⁹Li in the p3/2–p1/2 shell model with a surface delta force, spin 5/2

⁹Li is modelled as one proton and four neutrons outside an inert ⁴He core, in the finite basis of the orbits 0p3/2 and 0p1/2 at ε = 0 and 3 MeV. They interact only through the surface delta force −4πA δ(Ω₁₂), with all radial integrals set to 1 and A = 1.5 MeV for pairs of isospin 0 and 1.2 MeV for isospin 1. Bound E, the lowest of the 5 levels with spin I = 5/2.

After allowing for any numerical error, bounds are rounded outwards (lower ones down, upper ones up). Gaps come from the printed numbers.

Diagonal elements of the interaction V, in MeV:
p3/2–p3/2, J = 0…3: −2.40, −1.80, −0.48, −1.80
p3/2–p1/2, J = 1, 2: −3.00, −1.80 (T = 0) and 0, −0.96 (T = 1)
p1/2–p1/2, J = 0, 1: −1.20, −1.50
Between J = 0 pairs in p3/2, p1/2, V ≈ [−2.40, −1.70; −1.70, −1.20].

Average over all determinants of protons (p3/2)¹, neutrons (p3/2)⁴. Pair counts times means of the unrounded V, isospin 0 then 1, are 2.5·(−1.800) + 7.5·(−0.800) for p3/2–p3/2. With Σε = 0, this centroid, taken without regard to spin, is −10.50.

H is the sum over 10 pairs of V + (ε₁ + ε₂)/4, whose lowest eigenvalues, with their (J, T), are at least −4.038 (1, 0), −3.219 (0, 1), −1.801 (3, 0) and −1.051 (2, 0). So E ≥ 10·(−4.038) ≥ −40.38. By Sasaki's bound one pair state holds at most (5 − 1)/2 = 2 pairs, so filling the multiplets gives E ≥ 6·(−4.038) + 4·(−3.219) ≥ −37.11.

Minimizing ⟨H⟩ over two-body density matrices that obey necessary conditions gives a lower bound. Coupled to good angular momentum, the matrix has 15 entries, with ⟨I²⟩ = 35/4 (which fixes the spin only on average) and ⟨T²⟩ ≥ 15/4. D, Q and G require ⟨O†O⟩ ≥ 0 for O = aa, a†a† and a†a, and T1 and T2 require ⟨O†O + OO†⟩ ≥ 0 for a†a†a† and a†a†a, in blocks labelled by the rank and isospin of O. Where a row's optimum clearly violates a block not yet imposed, one is named. The last row gives up isospin averaging, to fix exactly Z = 1 valence proton.
conditions | blocks, largest size | E ≥ | gap | violated eigenvalue | time
D | 6, 3 | −19.21 | 232% | G(1, 0): −0.75 | 20 ms
DQ | 12, 3 | −19.21 | 232% | G(1, 0): −0.75 | 20 ms
DG | 14, 4 | −12.51 | 84% | Q(1, 0): −0.17 | 30 ms
DQG | 20, 4 | −12.01 | 72% | T2(1/2, 1/2): −0.14 | 30 ms
+T1 | 27, 5 | −10.88 | 47% | T2(1/2, 1/2): −0.074 | 40 ms
+T2 | 36, 17 | −10.76 | 45% | – | 70 ms
+sharp Z | 40, 33 | −9.84 | 24% | – | 0.2 s
From above, diagonalization (7 states, 20 ms) gives −8.75. So −9.84 ≤ E ≤ −8.75 MeV, with the lower bound from the +sharp Z row, whose own certificate isn't printed. Gaps to that upper bound are shares of 4.50 MeV, the depth of V's lowest eigenvalue.

In the trial state, the DQG certificate's squares make up its gap of 3.26 MeV (D 42%, Q 30%, G 28%). Of its 8 G blocks, these matter most. Listed, from unrounded values, are the lowest eigenvalue at the DQ optimum, the MeV lost if the block is dropped, its squares' value in the trial state, and the main transitions in its leading square.
block | eigenvalue | loss | value | transitions
(1, 0) | −0.75 | 3.4 | 0.59 | 68% p1/2→p3/2, 15% p1/2→p1/2, 11% p3/2→p1/2
(2, 0) | −0.29 | 0.087 | 0.32 | 53% p1/2→p3/2, 45% p3/2→p3/2

The orbits' occupations (uncertified), and the number of pairs in the fullest J = 0 isotriplet:
optimum | p3/2 | p1/2 | pairs
DQ | 3.71 | 1.29 | 3.61
DQG | 4.28 | 0.72 | 1.05
+T1 | 4.28 | 0.72 | 1.05
+T2 | 4.34 | 0.66 | 0.97
diagonalization | 3.83 | 1.17 | 0.81

With ⟨H⟩ ≤ −8.75 added, the last rung proves that the lowest state has, on average, 3.69 to 4.59 nucleons in p3/2 and 0.41 to 1.31 in p1/2. So p3/2 holds at least 0.41 fewer than the 5 of simple filling.